Bounds on the charge gap of an acyclic C₁₂H₁₄ non-Kekulé diradical in the Hubbard model

The molecule is C₁₂H₁₄, with the SMILES [CH2]C(=CC(=C)C=C)C=C([CH2])C=C. Its 12 carbons, numbered in that order, have one π orbital each, and the 11 bonds are 1–2–3–4–5, 6–7, 8–9–10, 11–12, 2–8, 4–6 and 9–11. The Hamiltonian is H = −t Σ hᵢⱼ + U Σ nᵢ↑nᵢ↓, where hᵢⱼ = Σσ (c†ᵢσ cⱼσ + h.c.) hops along a bond. Here t = 1 and U = 2, so energies are in units of t.

E(N) is the lowest energy of this finite lattice model with N π electrons and any spin. We bound Δ = E(13) + E(11) − 2E(12), the model's ionization energy less its electron affinity.

Bounds are rounded outwards (lower ones down, upper ones up). Differences and percentages come from the printed numbers.

The Hückel levels are ±2.136, ±1.848, ±1.414, ±0.765, ±0.662 and 0 (twice), so 12 free electrons leave an open shell, with two in the two orbitals at 0. The graph is bipartite, so particle–hole symmetry gives E(13) = E(11) + 2.

energy | N = 11 | N = 12 | N = 13 | second difference
free electrons | −13.650 | −13.650 | −13.650 | 0.000
least interaction energy | 0 | 0 | 2 | 2
best determinant found (upper bounds) | −8.890 | −8.331 | −6.890 | 0.882
Lanczos vector (upper bounds) | −9.694 | −9.059 | −7.694 | 0.730

The Lanczos vectors have spins 1/2, 1 and 1/2. To prove Δ > 0, lower bounds on E(11) and E(13) must add up to more than 2×(−9.059) = −18.118. For each N we minimize ⟨H⟩ over moments for which ⟨A†B⟩ is a positive semidefinite matrix and ⟨A†(Σnᵢ − N)⟩ = 0, averaging over the symmetry (3↔8, 4↔9, 5↔10, 6↔11, 7↔12), and verify the dual solution in interval arithmetic. For N = 11 and 13 every multiplet has a member with total Sᶻ = ½, so that is fixed too. Rung 0 draws A and B from 1, cᵢσ, nᵢ, nᵢ↑nᵢ↓, cᵢ↑cᵢ↓ and the spins Sᵢ, and each later rung adds a family, all together with adjoints, spin-rotated images and i ↔ j.

rung | added | most moments | seconds | E(11) ≥ | E(12) ≥ | E(13) ≥ | Δ ≥ | Δ ≤
0 | – | 474 | 0.9 | −13.651 | −13.651 | −11.651 | −7.184 | 9.914
1 | nᵢ↓cᵢ↑ on the 12 atoms | 680 | 1.2 | −10.378 | −9.704 | −8.378 | −0.638 | 2.020
2 | Sᶻᵢcⱼ↑ + S⁻ᵢcⱼ↓ on the 11 bonds | 1357 | 6.2 | −10.006 | −9.307 | −8.006 | 0.106 | 1.226
3 | Sᶻᵢcₖ↑ + S⁻ᵢcₖ↓ on the 13 pairs i, k two bonds apart | 2713 | 36 | −9.882 | −9.201 | −7.882 | 0.354 | 1.014
4 | c†ⱼ↓cᵢ↑cᵢ↓ on the 11 bonds | 4134 | 98 | −9.865 | −9.195 | −7.865 | 0.388 | 1.002

Rung 2 is the first to prove Δ > 0. By the last, 12 electrons are favoured over both 11 and 13 for every chemical potential between −9.059 + 9.865 = 0.806 and −7.865 + 9.059 = 1.194. The last brackets on the three energies are 0.171, 0.136 and 0.171 wide, which makes that on Δ 0.614 wide, or 84% of the trial states' |Δ|.

Rung 3 gives these bounds when it is told less about the sector.

rung 3 with | E(11) ≥ | E(12) ≥ | E(13) ≥ | Δ ≥ | Δ ≤
no condition on Sᶻ | −9.896 | −9.201 | −7.896 | 0.326 | 1.014
only ⟨Σnᵢ⟩ = N | −9.896 | −9.201 | −7.896 | 0.326 | 1.014

These are some of the last rung's uncertified moments, with the symmetry-averaged trial states' in brackets.

moment | N = 11 | N = 12 | N = 13
⟨n₁⟩ | 0.909 (0.950) | 1.000 (1.000) | 1.091 (1.050)
⟨n₂⟩ | 0.922 (0.934) | 1.000 (1.000) | 1.079 (1.065)
⟨n₃⟩ | 0.851 (0.804) | 1.000 (1.000) | 1.149 (1.196)
⟨n₄⟩ | 0.921 (0.935) | 1.000 (1.000) | 1.079 (1.065)
⟨n₅⟩ | 0.877 (0.855) | 1.000 (1.000) | 1.123 (1.145)
⟨n₆⟩ | 0.979 (0.991) | 1.000 (1.000) | 1.021 (1.009)
⟨n₇⟩ | 0.957 (0.973) | 1.000 (1.000) | 1.043 (1.027)
Σ⟨nᵢ↑nᵢ↓⟩ | 1.399 (1.515) | 1.761 (1.813) | 2.399 (2.515)

For other values of U rung 2 gives:

U | E(11) | E(12) | E(13) | Δ ≥ | trial Δ | Δ ≤
1 | [−11.558, −11.428] | [−11.229, −11.107] | [−10.558, −10.428] | 0.098 | 0.358 | 0.602
4 | [−7.980, −7.362] | [−6.679, −6.236] | [−3.980, −3.362] | 0.512 | 1.748 | 2.634
8 | [−6.015, −5.162] | [−4.038, −3.582] | [1.985, 2.838] | 3.134 | 4.840 | 5.752
16 | [−4.614, −3.717] | [−2.158, −1.868] | [11.386, 12.283] | 10.508 | 12.302 | 12.882